Five spins coupled to one boson mode

X and Z are Pauli matrices, a string is a product of them, and a annihilates a boson. Enclose the lowest eigenvalue E₀ of
  (a) H = −Z₁Z₅ − 2Z₂Z₃ − X₁ − 4X₂ − 4X₃ − 2X₄ − 3X₅ + 2a†a + (a + a†)(Z₁ + Z₂ + Z₃ + Z₄)
  (b) H = −Z₁Z₅ − Z₂Z₃ − 2X₁ − X₂ − 3X₃ − X₄ − 4X₅ + a†a + (a + a†)(2Z₁ + 2Z₂ + Z₃ + 2Z₄)
  (c) H = −2Z₁Z₅ − 2Z₂Z₃ − 2X₁ − X₂ − 4X₃ − 3X₄ − 2X₅ + 4a†a + (a + a†)(Z₁ + 2Z₂ + Z₃ + 2Z₄)

Bounds are rounded outwards (lower ones down, upper ones up). Percentages come from the rounded numbers as printed.

(a) A mode of frequency ω that couples to a spin operator Q has ωa†a + (a + a†)Q = ω(a + Q/ω)†(a + Q/ω) − Q²/ω. The first term is nonnegative, and is dropped. Here Q²/ω is
  (Z₁ + Z₂ + Z₃ + Z₄)²/2 = 2 + Z₁Z₂ + Z₁Z₃ + Z₁Z₄ + Z₂Z₃ + Z₂Z₄ + Z₃Z₄, for a
so H ≥ −2 + K, with K = −Z₁Z₅ − 3Z₂Z₃ − X₁ − 4X₂ − 4X₃ − 2X₄ − 3X₅ − Z₁Z₂ − Z₁Z₃ − Z₁Z₄ − Z₂Z₄ − Z₃Z₄. On any set of mutually anticommuting strings P, Σ⟨P⟩² ≤ 1, because the operator Σ⟨P⟩P has the mean Σ⟨P⟩² and squares to that same number. These inequalities can be added with weights. The weighted sets
  2 × {X₁, Z₁Z₂}
  1 × {X₂, Z₁Z₂}
  3 × {X₃, Z₁Z₃}
  6 × {Z₂Z₃, X₂}
  3 × {Z₂Z₃, X₃}
  3 × {X₄, Z₁Z₄}
  2 × {X₂, Z₂Z₄}
  1 × {X₄, Z₂Z₄}
  3 × {X₃, Z₃Z₄}
  6 × {Z₁Z₅, X₅}
add up to 6⟨Z₁Z₅⟩² + 9⟨Z₂Z₃⟩² + 2⟨X₁⟩² + 9⟨X₂⟩² + 9⟨X₃⟩² + 4⟨X₄⟩² + 6⟨X₅⟩² + 3⟨Z₁Z₂⟩² + 3⟨Z₁Z₃⟩² + 3⟨Z₁Z₄⟩² + 3⟨Z₂Z₄⟩² + 3⟨Z₃Z₄⟩² ≤ 30. By Cauchy–Schwarz, with each squared coupling divided by its coefficient in that sum,
  ⟨K⟩² ≤ 30·(1/6 + 9/9 + 1/2 + 16/9 + 16/9 + 4/4 + 9/6 + 1/3 + 1/3 + 1/3 + 1/3 + 1/3) = 845/3,
so E₀ ≥ −2 − 13√15/3 ≥ −18.7830.

For an upper bound, give the spins (⟨Z⟩, ⟨X⟩) = (−0.96, 0.28), (−0.8, 0.6), (−0.8, 0.6), (−0.8, 0.6), (−0.28, 0.96), so that ⟨Q⟩ is −3.36 for a. A coherent state with a = −⟨Q⟩/ω adds −⟨Q⟩²/ω, and ⟨H⟩ = −(−0.96)·(−0.28) − 2·(−0.8)·(−0.8) − 0.28 − 4·0.6 − 4·0.6 − 2·0.6 − 3·0.96 − 0.5·11.2896 = −16.3536.

Hence −18.7830 ≤ E₀ ≤ −16.3536, a gap of 15% of the trial energy's depth below the mean over all spin states with no bosons (at 0). Numerically (uncertified) E₀ ≈ −16.5731, so the lower bound has 91% of the slack.

(b) Here Q²/ω is
  (2Z₁ + 2Z₂ + Z₃ + 2Z₄)²/1 = 13 + 8Z₁Z₂ + 4Z₁Z₃ + 8Z₁Z₄ + 4Z₂Z₃ + 8Z₂Z₄ + 4Z₃Z₄, for a
so H ≥ −13 + K, with K = −Z₁Z₅ − 5Z₂Z₃ − 2X₁ − X₂ − 3X₃ − X₄ − 4X₅ − 8Z₁Z₂ − 4Z₁Z₃ − 8Z₁Z₄ − 8Z₂Z₄ − 4Z₃Z₄. The weighted sets
  4 × {X₁, Z₁Z₂}
  2 × {X₃, Z₁Z₃}
  3 × {Z₂Z₃, X₃}
  2 × {X₁, Z₁Z₄}
  2 × {X₄, Z₁Z₄}
  3 × {X₂, Z₂Z₄}
  1 × {X₄, Z₂Z₄}
  2 × {X₃, Z₃Z₄}
  2 × {Z₁Z₅, X₅}
add up to 2⟨Z₁Z₅⟩² + 3⟨Z₂Z₃⟩² + 6⟨X₁⟩² + 3⟨X₂⟩² + 7⟨X₃⟩² + 3⟨X₄⟩² + 2⟨X₅⟩² + 4⟨Z₁Z₂⟩² + 2⟨Z₁Z₃⟩² + 4⟨Z₁Z₄⟩² + 4⟨Z₂Z₄⟩² + 2⟨Z₃Z₄⟩² ≤ 21. By Cauchy–Schwarz,
  ⟨K⟩² ≤ 21·(1/2 + 25/3 + 4/6 + 1/3 + 9/7 + 1/3 + 16/2 + 64/4 + 16/2 + 64/4 + 64/4 + 16/2) = 3505/2,
so E₀ ≥ −13 − √7010/2 ≥ −54.8629.

For an upper bound, give the spins (⟨Z⟩, ⟨X⟩) = (1, 0), (1, 0), (0.96, 0.28), (1, 0), (0.28, 0.96), so that ⟨Q⟩ is 6.96 for a. Then ⟨H⟩ = −0.28 − 0.96 − 3·0.28 − 4·0.96 − 48.4416 = −54.3616.

Hence −54.8629 ≤ E₀ ≤ −54.3616, a gap of 0.92% of the trial energy's depth below the mean over all spin states with no bosons (at 0). Numerically E₀ ≈ −54.5286, so the lower bound has 67% of the slack.

(c) Here Q²/ω is
  (Z₁ + 2Z₂ + Z₃ + 2Z₄)²/4 = 5/2 + Z₁Z₂ + (1/2)Z₁Z₃ + Z₁Z₄ + Z₂Z₃ + 2Z₂Z₄ + Z₃Z₄, for a
so H ≥ −5/2 + K, with K = −2Z₁Z₅ − 3Z₂Z₃ − 2X₁ − X₂ − 4X₃ − 3X₄ − 2X₅ − Z₁Z₂ − (1/2)Z₁Z₃ − Z₁Z₄ − 2Z₂Z₄ − Z₃Z₄. The weighted sets
  2 × {X₁, Z₁Z₂}
  1 × {X₁, Z₁Z₃}
  1 × {Z₂Z₃, X₂}
  6 × {Z₂Z₃, X₃}
  2 × {X₄, Z₁Z₄}
  1 × {X₂, Z₂Z₄}
  4 × {X₄, Z₂Z₄}
  2 × {X₃, Z₃Z₄}
  1 × {Z₁Z₅, X₁}
  4 × {Z₁Z₅, X₅}
add up to 5⟨Z₁Z₅⟩² + 7⟨Z₂Z₃⟩² + 4⟨X₁⟩² + 2⟨X₂⟩² + 8⟨X₃⟩² + 6⟨X₄⟩² + 4⟨X₅⟩² + 2⟨Z₁Z₂⟩² + ⟨Z₁Z₃⟩² + 2⟨Z₁Z₄⟩² + 5⟨Z₂Z₄⟩² + 2⟨Z₃Z₄⟩² ≤ 24. By Cauchy–Schwarz,
  ⟨K⟩² ≤ 24·(4/5 + 9/7 + 4/4 + 1/2 + 16/8 + 9/6 + 4/4 + 1/2 + (1/4)/1 + 1/2 + 4/5 + 1/2) = 8934/35,
so E₀ ≥ −18.4768.

For an upper bound, give the spins (⟨Z⟩, ⟨X⟩) = (−0.8, 0.6), (−0.96, 0.28), (−0.8, 0.6), (−0.8, 0.6), (−0.6, 0.8), so that ⟨Q⟩ is −5.12 for a. Then ⟨H⟩ = −2·(−0.8)·(−0.6) − 2·(−0.96)·(−0.8) − 2·0.6 − 0.28 − 4·0.6 − 3·0.6 − 2·0.8 − 0.25·26.2144 = −16.3296.

Hence −18.4768 ≤ E₀ ≤ −16.3296, a gap of 13% of the trial energy's depth below the mean over all spin states with no bosons (at 0). Numerically E₀ ≈ −16.7557, so the lower bound has 80% of the slack.